A one-dimensional complex A₂B₂ with contact forces

The real line holds two bosons A of mass 1 and charge −1 and two bosons B of mass 5 and charge 1. H = Σpᵢ²/2mᵢ + Σgᵢⱼδ(xᵢ − xⱼ) over six pairs (ħ = 1), with the charges' products g(AA) = 1, g(AB) = −1 and g(BB) = 1. Is A₂B₂ stable, and where is the bottom E of its spectrum?

Decimal bounds, including those on the margin of stability, are rounded outwards (lower ones down, upper ones up). Percentages come from the printed bounds.

A pair of reduced mass μ has the cusp exp(−κ|x|), with κ = −μg: κ(AA) = −1 × 1/2 = −1/2, κ(AB) = 1 × 5/6 = 5/6 and κ(BB) = −1 × 5/2 = −5/2. So AB is bound at −½ × 5/6 × 1 = −5/12.

Hall–Post: the internal kinetic energy is the sum of the pairs' relative ones with weights (mᵢ + mⱼ)/12, and each weight divides that pair's energy. Dropping the AA and BB repulsion leaves E ≥ −4 × (5/12)/(1/2) = −10/3 ≥ −3.3334.

Barta: E is at least the least Hψ/ψ of any positive ψ. The product ψ of the six cusps cancels every δ, and decays in each gap at the rate a = Σκ of the pairs spanning it. With vᵢ = −∂ᵢ ln ψ/mᵢ, the four orderings up to reflection have
ordering | a | v | Hψ/ψ = −Σ½mv²
AABB | 7/6, 10/3, −5/6 | −7/6, −13/6, 5/6, −1/6 | −49/72 − 169/72 − 125/72 − 5/72 = −29/6
ABAB | 7/6, −4/3, −5/6 | −7/6, 1/2, −1/2, −1/6 | −49/72 − 5/8 − 1/8 − 5/72 = −3/2
ABBA | 7/6, −4/3, 7/6 | −7/6, 1/2, −1/2, 7/6 | −49/72 − 5/8 − 5/8 − 49/72 = −47/18
BAAB | −5/6, −4/3, −5/6 | 1/6, 1/2, −1/2, −1/6 | −5/72 − 1/8 − 1/8 − 5/72 = −7/18
The least value, in AABB, proves E ≥ −29/6 ≥ −4.8334. The rate between AB and AB is −4/3, so ψ is not normalizable and is no trial state.

The v need not be a gradient. Squaring ∂ᵢ + mᵢvᵢ proves E ≥ −max Σ½mv² whenever the separation speeds of two neighbours, before and after their exchange, add up to at least −2g: −2 for AA, 2 for AB and −2 for BB. The optimum rounds to this, with v reversed and negated in mirror images.
ordering | v | Σ½mv²
AABB | −0.47, −1.47, 0.39, 0 | 1.57115
ABAB | −1.23, −0.25, −0.11, 0.51 | 1.569
ABBA | −1.15, 0.23, −0.23, 1.15 | 1.587
BAAB | −0.52, 0.5, −0.5, 0.52 | 1.602
In AABB, for instance, AA has 2 × (−1) = −2, AB has 1.86 + 0.14 = 2 with ABAB and BB has 2 × (−0.39) = −0.78. Hence E ≥ −1.602.

For an upper bound, let the rate in a gap depend freely on the two groups that it separates: a = 1.1 for A–AB₂, 1.1 for B–A₂B, 2.8 for A₂–B₂ and 0.69 for AB–AB.
ordering | probability, rounded to sum to 1 | v | Σ½mv² | contacts Σga
AABB | 0.1097 | −1.1, −1.7, 0.34, 0.22 | 2.460 | 1.1 − 2.8 + 1.1 = −0.6
ABAB | 0.4451 | −1.1, 0.082, −0.41, 0.22 | 0.8269 | −1.1 − 0.69 − 1.1 = −2.89
ABBA | 0.2226 | −1.1, 0.082, −0.082, 1.1 | 1.244 | −1.1 + 0.69 − 1.1 = −1.51
BAAB | 0.2226 | −0.22, 0.41, −0.41, 0.22 | 0.4101 | −1.1 + 0.69 − 1.1 = −1.51
The unrounded entries give E ≤ −1.0184, and sums of 3, 8 and 24 such functions, with identical particles told apart and then symmetrized, give −1.0809, −1.1240 and −1.1401 (1.5 s).

Against E ≤ −1.1401, relative gaps are 192% for Hall–Post, 324% for Barta and 38% for the unrounded v, whose bound is −1.5775 (10 ms). Dropping the AA repulsion lowers that to −2.048. Dropping the BB repulsion lowers that to −1.746. Uncertified, the optimum's multipliers (and the trial state) give probability 0.276 (0.446) to ABAB, 0.309 (0.234) to ABBA and 0.349 (0.171) to AABB, the trial state's three likeliest orderings, while ⟨δ⟩ is 0.30 (0.30) for AA, 0.86 (0.70) for AB and under 0.01 (0.20) for BB.

The same bound on the fragments gives thresholds of at least −1.0037 for A + AB₂, −5/6 for AB + AB, at least −0.6156 for B + A₂B and 0 for A₂ + B₂. So A₂B₂ is stable, by at least 0.1364, or about 12% of |E|.